Quantum Max Cut on a graph with 7 vertices and 15 edges

On 7 qubits, hᵢⱼ = (1 − SWAPᵢⱼ)/2 projects on a singlet. Bound the top eigenvalue λ of Σ hᵢⱼ over the 15 edges 1–2, 2–3, 2–4, 2–5, 2–6, 2–7, 3–4, 3–5, 3–7, 4–5, 4–6, 4–7, 5–6, 5–7, 6–7.

Bounds are rounded outwards (lower ones down, upper ones up). Percentages come from the printed bounds, and the share of λ that the matching achieves is rounded down.

Any state's score bounds λ from below. A maximum cut, {1,3,6,7} | {2,4,5}, misses 2–4, 2–5, 3–7, 4–5, 6–7, and scores 10/2 as a product state. Singlets on the matching 2–7, 3–5, 4–6 leave 1/4 on the other edges, and score 3 + 12/4 = 6.

From above, a star of d edges has Σh ≤ (d+1)/2, so the positive parts of 2⟨h⟩ − 1 form a fractional matching. Its dual, yᵢ + yⱼ ≥ 1 with y = 1 on {2} and 1/2 on {3…7} (0 elsewhere), gives λ ≤ (15 + 3.5)/2 = 9.25.

Squares of Hermitian operators are nonnegative, and expand by h² = h and {hᵢⱼ, hᵢₖ} = (hᵢⱼ + hᵢₖ − hⱼₖ)/2. Images are under the 12 symmetries generated by (5 7), (4 5) and (3 6).
  (10 − 7h₁₂ − 2(h₂₃ + h₂₄ + h₂₅ + h₂₆ + h₂₇))² ≤ 100 − 56h₁₂ − 21(h₂₃ + h₂₄ + h₂₅ + h₂₆ + h₂₇) − 2(h₃₄ + h₃₅ + h₃₇ + h₄₅ + h₄₆ + h₄₇ + h₅₆ + h₅₇ + h₆₇) (non-edges dropped), weight 10
  (8 − 3h₂₃ − 4(h₃₄ + h₃₅ + h₃₇))² = 64 − 21h₂₃ − 26(h₃₄ + h₃₅ + h₃₇) − 6(h₂₄ + h₂₅ + h₂₇) − 8(h₄₅ + h₄₇ + h₅₇), weight 9, 2 images
  (8 − 3h₂₄ − 4(h₃₄ + h₄₅ + h₄₆ + h₄₇))² = 64 − 15h₂₄ − 18(h₃₄ + h₄₅ + h₄₆ + h₄₇) − 6(h₂₃ + h₂₅ + h₂₆ + h₂₇) − 8(h₃₅ + h₃₆ + h₃₇ + h₅₆ + h₅₇ + h₆₇), weight 9, 3 images
The weighted sum is ≥ 0, with constant 10×100 + 2×9×64 + 3×9×64 = 3880. Dropping non-edges, each coefficient of −h should reach 560:
  1–2: 10×56 = 560
  2–3, 2–6: 10×21 + 9×21 + 3×9×6 = 561
  2–4, 2–5, 2–7: 10×21 + 4×9×6 + 9×15 = 561
  3–4, 3–5, 3–7, 4–6, 5–6, 6–7: 10×2 + 9×26 + 9×18 + 2×9×8 = 560
  4–5, 4–7, 5–7: 10×2 + 3×9×8 + 2×9×18 = 560
So λ ≤ 3880/560 < 6.9286.

Diagonalization certifies 6.49999 ≤ λ ≤ 6.50001. Measured from the lower end, the stars are 42% off and these squares 6.6%. At level k of a hierarchy, a semidefinite program finds the best sum of squares of degree-k polynomials in Paulis or swaps:
  Pauli level 1 (8 moments): λ ≤ 7.5001, 15% off
  swap level 1 (28 moments): λ ≤ 6.5860, 1.3% off
  Pauli level 2 (28 moments): λ ≤ 6.5596, 0.92% off
  swap level 2 (44 moments, 0.2 s): λ ≤ 6.50001, <0.001% off

Uncertified ⟨h⟩ at swap level 1 (in brackets, one of several top eigenstates, symmetrized), for one edge of each symmetry class: 0.82 (0.75) on 1–2, 0.42 (0.35) on 2–3, 0.24 (0.35) on 2–4, 0.52 (0.53) on 3–4, 0.36 (0.27) on 4–5. The relaxation puts 4.196 on the 10 pairs within {3…7}, where a total spin ≥ 1/2 allows (5 − 1)(5 + 3)/8 = 4. That constraint alone gives 6.50001, closing over 99% of the gap. Summed before rounding, the relaxation puts 4.196 on 3–4, 3–5, 3–7, 4–5, 4–6, 4–7, 5–6, 5–7, 6–7, whose top eigenvalue is ≈ 4.000. That constraint alone gives 6.50001, closing over 99% of the gap.

Total spin 7/2 scores 0. For each lower total spin S, the top eigenvalue, and its bound from swap level 1 with ⟨hS²⟩ = S(S+1)⟨h⟩ imposed:
  S = 5/2, irrep [6,1], dimension 7 − 1 = 6: 3.5; bound 3.501
  S = 3/2, irrep [5,2], dimension 21 − 7 = 14: 5.5; bound 5.501
  S = 1/2, irrep [4,3], dimension 35 − 21 = 14: 6.5; bound 6.501
Only S = 1/2 has a bound reaching λ.

By the printed squares alone, the matching achieves 6/6.9286 ≥ 86.5% of λ.